Effective mass along ∇z from the ground state's density, in a body-centred tetragonal lattice with space group I4₁/acd

In the infinite continuum, H = −∇² + (∇²√ρ)/√ρ has ground state √ρ, where

ρ = 1 + 0.8 C₁
C₁ = sin 2x cos y sin z + sin x sin 2y cos z

The coordinates are the phases of the reciprocal basis vectors, in which ∇² = ∂x² + ∂y² + 0.75∂z². For small k along ∇z the lowest band is φ|k|². Bound φ = m/m*, which is also a mean-field condensate's superfluid fraction at this density.

Bounds are rounded outwards (lower ones down, upper ones up). Percentages come from the printed numbers.

For periodic u, the state √ρ exp(iκ(z + u)) has energy κ²J, where J = ⟨ρ|∇(z + u)|²⟩ is a mean over the cell. The best u is exact to order κ², so φ = min J/0.75. Subdividing the cell proves 0.12 ≤ ρ ≤ 1.88, so φ ≥ 0.12. By Cauchy–Schwarz, any conserved current also gives a lower bound. A uniform one gives φ ≥ 1/⟨1/ρ⟩ ≥ 0.76, and straight streamlines (Leggett) the mean of each line's harmonic mean, φ ≥ 0.80. At fixed z, ρ averages to 1, so no u(z) improves on φ ≤ 1.

Any u has a residual r = ∇·ρ∇(z + u), and correcting it would lower J by exactly ⟨r (−∇·ρ∇)⁻¹ r⟩. Replacing ρ there by its extremes puts the minimum between J − R/0.12 and J − R/1.88, where R = ⟨r (−∇²)⁻¹ r⟩. These seven waves are needed, with −∇²f = tf:

wave | t | mean square
f₁ = sin 2x cos y cos z − sin x sin 2y sin z | 5.75 | 1/4
f₂ = cos x sin y cos 2z | 5 | 1/8
f₃ = cos 2x sin 2z + cos 2y sin 2z | 7 | 1/2
f₄ = cos 3x sin y cos 2z − cos x sin 3y cos 2z | 13 | 1/4
f₅ = cos 4x sin 2z − cos 4y sin 2z | 19 | 1/2
f₆ = cos 3x sin 3y cos 2z | 21 | 1/8
f₇ = cos 4x cos 2y sin 2z + cos 2x cos 4y sin 2z | 23 | 1/4

∇z·∇C₁ = 0.75 f₁. So u = 0 has r = 0.6 f₁ and R = 0.6²×(1/4)/5.75 ≈ 0.01565, giving 0.826 ≤ φ ≤ 0.989. Next vary u in f₁.

−∇·(C₁∇f₁) = (5/8) f₂ + (7/16) f₃ − (13/8) f₄ − (19/16) f₅ − (21/8) f₆ − (23/16) f₇

With coefficient c₁, J = 0.75 − 0.3 c₁ + 1.4375 c₁². Near its minimum, u = 0.1 f₁ has J ≈ 0.7344 and
r = 0.025 f₁ − 0.05 f₂ − 0.035 f₃ + 0.13 f₄ + 0.095 f₅ + 0.21 f₆ + 0.115 f₇.
Then R ≈ 0.00115 (its largest parts being 28% from f₄, 23% from f₆ and 21% from f₅), so 0.966 ≤ φ ≤ 0.979. The best u has the symmetry of ∇z·∇ρ, and all such waves up to a cutoff give:

symmetrized waves in u | J/0.75 ≤ | φ ≥ | φ ≤ | width/(1 − φ) | time
2 with t ≤ 5.75 | 0.980 | 0.966 | 0.979 | 56% | 0.7 ms
5 with t ≤ 11.75 | 0.979 | 0.966 | 0.979 | 56% | 0.4 ms
11 with t ≤ 19 | 0.9781 | 0.9716 | 0.9777 | 26% | 0.6 ms
25 with t ≤ 31 | 0.9773 | 0.9757 | 0.9772 | 6.5% | 0.6 ms
56 with t ≤ 52 | 0.97700 | 0.97674 | 0.97698 | 1.0% | 5 ms
124 with t ≤ 88 | 0.976951 | 0.976905 | 0.976949 | 0.19% | 2 ms
274 with t ≤ 149 | 0.9769424 | 0.9769366 | 0.9769421 | 0.024% | 7 ms
591 with t ≤ 247.75 | 0.97694121 | 0.97694078 | 0.97694118 | 0.0017% | 27 ms

So 1.02360307 ≤ m*/m ≤ 1.02360350. Second order in ρ − 1 gives 1 − 0.01565/0.75, which is provably too high, by about 9.5% of 1 − φ. Along ∇x, φ lies in [0.9213, 0.9214], so that direction is heavier.

Changing the modulation gives:

ρ | second order | certified φ
1 + 0.4 C₁ | 0.9948 | [0.9946, 0.9947]